Confining the equilibrium size of ¹A₁′ in two electrons on six charges 1/3 (centred pentagon)

Two electrons move in the continuum around fixed point charges: X(2), X(3), X(4), X(5) and X(6) go round a regular pentagon, at a distance R from X(1) at its centre. In atomic units Ĥ = h₁ + h₂ + 1/r₁₂ + C/R, with h = −∇²/2 − (1/3)/r_X(1) − (1/3)/r_X(2) − (1/3)/r_X(3) − (1/3)/r_X(4) − (1/3)/r_X(5) − (1/3)/r_X(6). Here C/R is the centres' exact repulsion, so C is 5·(1/9)/1 + 5·(1/9)/1.176 + 5·(1/9)/1.902 ≈ 1.320. The point group is D5h, with X(1) at (0, 0, 0)R and X(2) at (1.00, 0, 0)R and the others placed by symmetry. E(R) is the lowest level in ¹A₁′ (totally symmetric). Where is its minimum, with the shape held fixed?

Bounds are rounded outwards (lower ones down, upper ones up), C is rounded down in the bound for small R, and each chord's constant term comes from its rounded slope. Gaps and percentages come from the printed numbers, and the gaps are rounded up.

At each size, h is replaced by certified lower bounds on its levels, and 1/r₁₂ by the smaller (Q r₁₂ Q)⁻¹ on a set Q of orbital pairs. That is Bazley's lower bound on E, and it also gives a ρ below the next level. A normalized ψ of K correlated Gaussians gives the upper bound λ, with residual r = (Ĥ − λ)ψ. For a shift c that makes Ĥ + c positive, (Ĥ − E)(Ĥ − ρ)/(Ĥ + c) ≥ 0. This weighted form of Temple's inequality puts E within the gap μ(ρ + c)/(ρ − λ) of λ, for a certified μ ≥ ⟨r|(Ĥ + c)⁻¹|r⟩, rounded up far enough to cover the rounding of λ. An uncertified scan with a small basis locates the well and guides the choice of sizes. At R = 1.87, where ρ = −0.211 and c = 1.485:

K | λ | weighted gap
8 | −0.4210 | 0.00174·1.274/0.2100 ≤ 0.0106
16 | −0.42160 | 0.000257·1.274/0.21060 ≤ 0.00156
32 | −0.421686 | 3.23×10⁻⁵·1.274/0.210686 ≤ 0.000196
64 | −0.4216972 | 2.83×10⁻⁶·1.274/0.2106972 ≤ 0.0000172
128 | −0.42169813 | 2.65×10⁻⁷·1.274/0.21069813 ≤ 0.00000161

The well's lowest upper bound is U = −0.42169813, at R = 1.87. Other sizes, each with its own c, can do with fewer Gaussians where they lie well above that:

R | Bazley | ρ | K | λ | weighted gap | best lower bound L | seconds
0.6 | 0.1680 | 0.654 | 8 | 0.1916 | 0.00223·3.154/0.4624 ≤ 0.0153 | 0.1763 | 14
1.3 | −0.3971 | −0.094 | 16 | −0.38286 | 0.000268·1.641/0.28886 ≤ 0.00153 | −0.38439 | 15
1.73 | −0.4289 | −0.192 | 32 | −0.420202 | 3.06×10⁻⁵·1.335/0.228202 ≤ 0.000180 | −0.420382 | 23
1.842 | −0.4296 | −0.207 | 128 | −0.42164254 | 3.25×10⁻⁷·1.287/0.21464254 ≤ 0.00000195 | −0.42164449 | 150
1.864 | −0.4295 | −0.209 | 128 | −0.42169520 | 2.79×10⁻⁷·1.273/0.21269520 ≤ 0.00000167 | −0.42169687 | 130
1.87 | −0.4294 | −0.211 | 128 | −0.42169813 | 2.65×10⁻⁷·1.274/0.21069813 ≤ 0.00000161 | −0.42169974 | 170
1.877 | −0.4293 | −0.211 | 128 | −0.42169553 | 2.65×10⁻⁷·1.256/0.21069553 ≤ 0.00000158 | −0.42169711 | 140
1.897 | −0.4292 | −0.213 | 128 | −0.42165345 | 3.30×10⁻⁷·1.262/0.20865345 ≤ 0.00000200 | −0.42165545 | 150
2 | −0.4275 | −0.221 | 64 | −0.4207100 | 3.34×10⁻⁶·1.209/0.1997100 ≤ 0.0000203 | −0.4207303 | 45
2.6 | −0.4054 | −0.270 | 16 | −0.40146 | 0.000271·0.823/0.13146 ≤ 0.00170 | −0.40316 | 15
5.5 | −0.2906 | −0.239 | 8 | −0.2888 | 0.00144·0.481/0.0498 ≤ 0.0140 | −0.2906 | 11
12 | −0.1898 | −0.190 | 8 | −0.1828 | no bound | −0.1898 | 13

Scaling lengths by R turns R²Ĥ into a kinetic energy plus R times a fixed potential, so R²E is concave and lies above its chords. Between sizes a and b, R²(E − U) is therefore at least its own chord less |U|(R − a)(b − R). Give each size with L > U the reach w = R√((L − U)/|U|), rounded down. By Cauchy–Schwarz, E stays above U between two sizes whose reaches add up to more than the step between them:

R | L − U | w | w + next w, against the step
0.6 | 0.59799813 | 0.714 | 1.1 > 0.7
1.3 | 0.03730813 | 0.386 | 0.4826 > 0.43
1.73 | 0.00131613 | 0.0966 | 0.1173 > 0.112
1.842 | 0.00005364 | 0.0207 | 0.02392 > 0.022
1.864 | 0.00000126 | 0.00322 | —
1.87 | −0.00000161 | no reach | —
1.877 | 0.00000102 | 0.00291 | 0.02191 > 0.02
1.897 | 0.00004268 | 0.019 | 0.1148 > 0.103
2 | 0.00096783 | 0.0958 | 0.6408 > 0.6
2.6 | 0.01853813 | 0.545 | 3.605 > 2.9
5.5 | 0.13109813 | 3.06 | 11.95 > 6.5
12 | 0.23189813 | 8.89 | —

For small R, uniting the centres and dropping the electrons' repulsion (1s², charge 2) gives E ≥ −4 + 1.3202/R, which is at least 0.40 up to R = 0.3. Its reach there is 0.418, and 1.132 > 0.3 joins it to R = 0.6. For large R, the lowest level of h is above −0.1958 at R = 12 and never falls on stretching (Lieb and Simon), so from there on E ≥ −0.3916 > U. Over all R, then, E is lowest between R = 1.864 and 1.877 (±0.35%). The chords there, rounded down to R²E ≥ 1.47301823 − 1.57628880R and 1.47768657 − 1.57878524R, keep E above −0.4216999 and −0.4217002, so that minimum is in [−0.4217002, −0.42169813]. The minimum is between 0.31058701 and 0.3105891 below separated centres with one 1s electron on a charge 1/3 and one 1s electron on another charge 1/3 (−1/18 − 1/18 = −1/9), a depth known to ±0.00034%. Other ways of breaking up, or of changing shape, may lie lower. Bazley's bounds alone first exceed U at R = 1.3 and 2.6, going outwards.